Two coupled potential curves

(a) A particle on the line with two internal states has H = −d²/dx² + [[V₁, C], [C, V₂]] (ħ²/2m = 1), with V₁ = 4x² + x, V₂ = 9x² − x and C = x. Enclose its lowest energy E₀.
(b) As in (a), with V₁ = 4x² + 4x.

Bounds are rounded outwards (lower ones down, upper ones up). Gaps and percentages come from the rounded numbers as printed.

(a) Each channel obeys −d²/dx² ≥ W′ − W² with a W of its own. So with Uᵢ = Vᵢ + Wᵢ′ − Wᵢ², H ≥ E if U₁ > E and (U₁ − E)(U₂ − E) ≥ C² everywhere.

Take W₁ = W₂ = 7x/4 + 1/8, and E = 3/2. Then
  U₁ − E = 15x²/16 + 9x/16 + 15/64 = (15/16)(x + 3/10)² + 3/20
  U₂ − E = 95x²/16 − 23x/16 + 15/64
  (U₁ − E)(U₂ − E) − C² = 1425x⁴/256 + 255x³/128 − 101x²/512 − 105x/512 + 225/4096 = (1425/256)(x² + 17x/95 − 1/12)² + (3/128)(x − 5/6)² + 643x²/1216
so E₀ ≥ 3/2 = 1.5.

Take W₁ = 2x + 1/4 and W₂ = 2x − 1/4, and E = 17/10. Then
  U₁ − E = 19/80
  U₂ − E = 5x² + 19/80
  (U₁ − E)(U₂ − E) − C² = 3x²/16 + 361/6400
so E₀ ≥ 17/10 = 1.7.

Upper bound. Put exp(−a(x − bᵢ)²/2) in channel i, with overlap exp(−a(b₁ − b₂)²/4). For a = 2, b₁ = −1/6 and b₂ = 2/3, the channels' energies are 1 + 1 − 1/18 = 35/18 and 1 + 9/4 + 10/3 = 79/12, and their coupling is e^(−25/72)/4. So E₀ ≤ 307/72 − √((167/72)² + e^(−25/36)/16) < 1.938.

So 1.700 ≤ E₀ ≤ 1.938, a gap of 12% of the height above the lower adiabatic curve's minimum (2.01). Numerically (uncertified) E₀ ≈ 1.9025. On the same scale the lower bounds 1.500 and 1.700 miss it by 20% and 10%, and the upper by 1.8%.

(b) Take W₁ = W₂ = 7x/4 + 3/4, and E = 1/2. Then
  U₁ − E = 15x²/16 + 11x/8 + 11/16 = (11/16)(x + 1)² + x²/4
  U₂ − E = 95x²/16 − 29x/8 + 11/16
  (U₁ − E)(U₂ − E) − C² = 1425x⁴/256 + 305x³/64 − 161x²/128 − 99x/64 + 121/256 = (x − 1/3)²[(1425/256)(x + 217/285)² + 26821/49248] + (1/324)(x + 25/6)²
so E₀ ≥ 1/2 = 0.5.

Take W₁ = 2x + 1 and W₂ = 4x/3, and E = 5/6. Then
  U₁ − E = 1/6
  U₂ − E = 65x²/9 − x + 1/2
  (U₁ − E)(U₂ − E) − C² = 11x²/54 − x/6 + 1/12 = (1/12)(x − 1)² + 13x²/108
so E₀ ≥ 5/6 > 0.8333.

For a = 2, b₁ = −1/2 and b₂ = −1/2, the channels' energies are 1 + 1 − 1 = 1 and 1 + 9/4 + 11/4 = 6, and their coupling is −1/2. So E₀ ≤ 7/2 − √((5/2)² + 1/4) = 7/2 − √26/2 < 0.9505.

So 0.8333 ≤ E₀ ≤ 0.9505, a gap of 5.8% of the height above the lower adiabatic curve's minimum (2.01). Numerically (uncertified) E₀ ≈ 0.94725. On the same scale the lower bounds 0.5000 and 0.8333 miss it by 22% and 5.7%, and the upper by 0.16%.